The one-dimensional soft-Coulomb model of [Li–He]³⁺

Two electrons on a continuous line repel by w(r) = 1/√(r² + 1), in atomic units. Fixed nuclei of charges 3 and 2 at x = −0.5 and 0.5 attract each with v(x) = −3/√((x + 0.5)² + 1) − 2/√((x − 0.5)² + 1). E is the lowest singlet, and E′ the lowest triplet. Nuclear repulsion is not included.

Bounds, including those on v, orbital energies and Onsager's cost, are rounded outwards (lower ones down, upper ones up). Gaps and the percentage recovered come from the printed numbers.

Cutting the line at ±6 with Neumann conditions can only lower E, and v ≥ −0.841 outside. With one or two electrons out there, their repulsion dropped and the rest bounded as below, the energy is at least −3.857 − 0.841 = −4.698 or −2 × 0.841 = −1.682. So a lower bound for |x| < 6 holds on the whole line, up to −4.698.

At the nuclei, v(−0.5) = −3 − 2/√2 = −4.414 and v(0.5) = −3/√2 − 2 = −4.121. Inside the cuts, orbitals 1 to 3 have energies of at least −3.857, −2.693, −1.867. Dropping w gives E ≥ −2 × 3.857 = −7.714.

Onsager: w is positive definite, so the two electrons with countercharges 1.1 and 0.8 at −0.5 and 0.5 have energy ≥ 0, self-terms included. In place of their repulsion, v becomes −1.9/√((x + 0.5)² + 1) − 1.2/√((x − 0.5)² + 1), at a cost of ½(2 + 1.1² + 0.8²)w(0) + 0.88w(1) ≤ 2.548. The new levels inside the cuts give E ≥ −2 × 2.297 − 2.548 = −7.142, recovering 72% of w's effect (about 0.798).

A preliminary trial state gives E ≤ −6.91. Bazley's inequality w ≥ P[P(w + c)⁻¹P]⁻¹P − c holds for any projection P and shift c > 0. If P keeps the orbital products with energy under the cutoff −6.91 + c, all others stay at or above −6.91, and a finite matrix gives the bound. For the orbitals (1,1) alone, ⟨w⟩ ≈ 0.809 would become 1/0.9273 − 0.3 ≈ 0.778 at c = 0.3. The cutoff −6.61 keeps one singlet and gives −6.934. The final trial state's main configurations in the first eight orbitals have these uncertified weights.
orbitals | energy | in that matrix's lowest state | in the final trial state
(1,1) | −2 × 3.857 = −7.714 | 1.0000 | 0.9938
(1,3) | −3.857 − 1.867 = −5.724 | left out | 0.0034
(2,2) | −2 × 2.693 = −5.386 | left out | 0.0023
all others | – | under 0.0005 | 0.0005

Rayleigh–Ritz with walls at ±6 gives upper bounds, and gaps are relative to w's effect, 0.798.
c | cutoff | Neumann states | lower | upper | gap
0.3 | −6.61 | 1 | −6.934 | −6.903 | 3.9%
1.5 | −5.41 | 3 | −6.9176 | −6.9091 | 1.1%
3 | −3.91 | 11 | −6.91634 | −6.91536 | 0.12%
5 | −1.91 | 30 | −6.91610 | −6.91589 | 0.026%
10 | 3.09 | 96 | −6.916046 | −6.916029 | 0.0021%
At the fixed cutoff −1.91, c = 0.25 gives −6.917520, c = 2.5 gives −6.916294, c = 5 gives −6.916098 and c = 5.5 gives only the omitted states' −1.91 − 5.5 = −7.41. Altogether −6.916046 ≤ E ≤ −6.916029.

The same method encloses the other state.
state | bound without w (inside the cuts) | main orbitals and weight | lower | upper | minus E
lowest triplet | −6.550 | (1,2), 99% | −5.9848633 | −5.9848571 | [0.9311657, 0.9311889]

Moving the two nuclei gives:
distance | nuclear repulsion | that plus E | E′ − E
0.5 | 6w(0.5) = 5.3666 | [−1.87880, −1.87878] | [1.11449, 1.11452]
1 | 6w(1) = 4.2426407 | [−2.673406, −2.673388] | [0.9311657, 0.9311889]
1.5 | 6w(1.5) = 3.3282 | [−3.15969, −3.15968] | [0.70570, 0.70573]
2.5 | 6w(2.5) = 2.2283 | [−3.45162, −3.45161] | [0.34081, 0.34083]
The total falls at each step outwards.